Lower bounds from smaller clusters, for a negative biexciton with hole mass 1 and electron mass 50 in a plane

Five point charges move in a continuous plane, with H = Σ pᵢ²/2mᵢ + Σᵢ<ⱼ qᵢqⱼ/rᵢⱼ and ħ = 1. Particles 1 to 5 have charges −1, −1, −1, +1, +1 and masses 50, 50, 50, 1, 1. E is the bottom of the spectrum, at zero total momentum. No exclusion principle is imposed, as if identical particles were bosons or all had different internal states. Labels such as 14 name groups of particles. Bound E by splitting H.

Bounds are rounded outwards (lower ones down, upper ones up). Gaps, and percentages of them, come from the printed numbers.

If H is split into pieces, E is at least the sum of their ground energies. An attraction −g/r with kinetic energy νk²/2, where the momentum k is conjugate to the separation, has the ground energy −2g²/ν. An isolated pair has ν = 1/mᵢ + 1/mⱼ:
attracting pairs | g | ν | energy alone
14, 15, 24, 25, 34, 35 | 1 | 1.02 | −1.961

Drop the repulsions (12, 13, 23, 45) and divide each particle's kinetic energy equally among its attractions. Rounded down, the pairs get ν₁₄ = ν₁₅ = ν₂₄ = ν₂₅ = ν₃₄ = ν₃₅ = 0.3433, so E ≥ −2[6 × 1/0.3433] ≥ −34.955. Tuning the shares was found to gain under 1%.

At zero total momentum p₁ can be eliminated, and any combination Σcₙpₙ with cⱼ − cᵢ = 1 (and c₁ = 0) is conjugate to the separation of i and j. A semidefinite program picks
k₁₄ = 0.155p₂ + 0.155p₃ + p₄ + 0.106p₅, ν₁₄ = 0.416
k₁₅ = 0.155p₂ + 0.155p₃ + 0.106p₄ + p₅, ν₁₅ = 0.416
k₂₄ = −0.155p₂ + 0.845p₄ − 0.049p₅, ν₂₄ = 0.416
k₂₅ = −0.155p₂ − 0.049p₄ + 0.845p₅, ν₂₅ = 0.416
k₃₄ = −0.155p₃ + 0.845p₄ − 0.049p₅, ν₃₄ = 0.416
k₃₅ = −0.155p₃ − 0.049p₄ + 0.845p₅, ν₃₅ = 0.416
To three decimals, Σνk² is 0.04p₂² + 0.04p₃² + 1.017p₄² + 1.017p₅² + 0.04p₂·p₃ + 0.04p₂·p₄ + 0.04p₂·p₅ + 0.04p₃·p₄ + 0.04p₃·p₅ + 0.039p₄·p₅, and twice the kinetic energy is 0.04p₂² + 0.04p₃² + 1.02p₄² + 1.02p₅² + 0.04p₂·p₃ + 0.04p₂·p₄ + 0.04p₂·p₅ + 0.04p₃·p₄ + 0.04p₃·p₅ + 0.04p₄·p₅. Unrounded, the latter minus the former is positive semidefinite. So E ≥ −2[6 × 1/0.416] ≥ −28.847.

A triple can also keep part of a repulsion. Each takes a positive part of the kinetic form, which fixes its three ν (rounded here, with their shares of the isolated values; the rest of each is spent in triples that lack that pair). Its energy is at least inf (hφ)/φ for its Hamiltonian h and any φ > 0 (Barta). Here log φ is a polynomial of 255 terms in compactified distances, and Bernstein expansions verify the infimum. With optimized shares:
145 (and likewise 245, 345): potential −0.26/r₁₄ − 0.26/r₁₅ + (1/3)/r₄₅, with ν₁₄ = 0.1336 (13%), ν₁₅ = 0.1336 (13%), ν₄₅ = 0.0680 (3.4%). Its pair 14 alone would have −1.012, and the triple is above −1.0269.
124 (and likewise 125, 134, 135, 234, 235): potential −0.37/r₁₄ − 0.37/r₂₄ + 0.5/r₁₂, with ν₁₄ = 0.2657 (26%), ν₂₄ = 0.2657 (26%), ν₁₂ < 0.0001. Its pair 14 alone would have −1.030, and the triple is above −1.1622.
So E ≥ −3 × 1.0269 − 6 × 1.1622 ≥ −10.054.

From above, 300 correlated Gaussians give E ≤ −5.854, in ball arithmetic. Relative to that energy:
pieces | E ≥ | gap | seconds
pairs, equal shares | −34.955 | 497% | –
pairs, mixed momenta | −28.847 | 393% | 0.03
triples | −10.054 | 72% | 54
Thus −10.054 ≤ E ≤ −5.854, from the row for triples. Triples close 82% of the gap that pairs leave.

The rest is uncertified. The triples' own trial energies add up to −9.860, so up to about 4.6% of their gap comes from bounding them, and the rest from the splitting. With the repulsions dropped, the best triples would give about −26.9. In the Gaussian state the repulsion is 5.85 (12, 13, 23) and 2.25 (45), or 35% of the pairs' gap of 22.993. Each triple's mean in that state exceeds its bound. The last column is the loss, relative to |E|, of the best splitting without that triple and its copies.
triple | mean | excess, over all copies | loss without it
145 (×3) | −0.3936 | 1.8999 | 18%
124 (×6) | −0.7790 | 2.2992 | 230%

The relaxations' optimal ⟨1/r⟩, beside the Gaussian state's:
pairs | coupling | pairs' optimum | triples' optimum | Gaussians
12, 13, 23 | +1 | dropped | 1.8 | 1.95
14, 15, 24, 25, 34, 35 | −1 | 9.62 | 4.3 | 3.30
45 | +1 | dropped | 0.63 | 2.25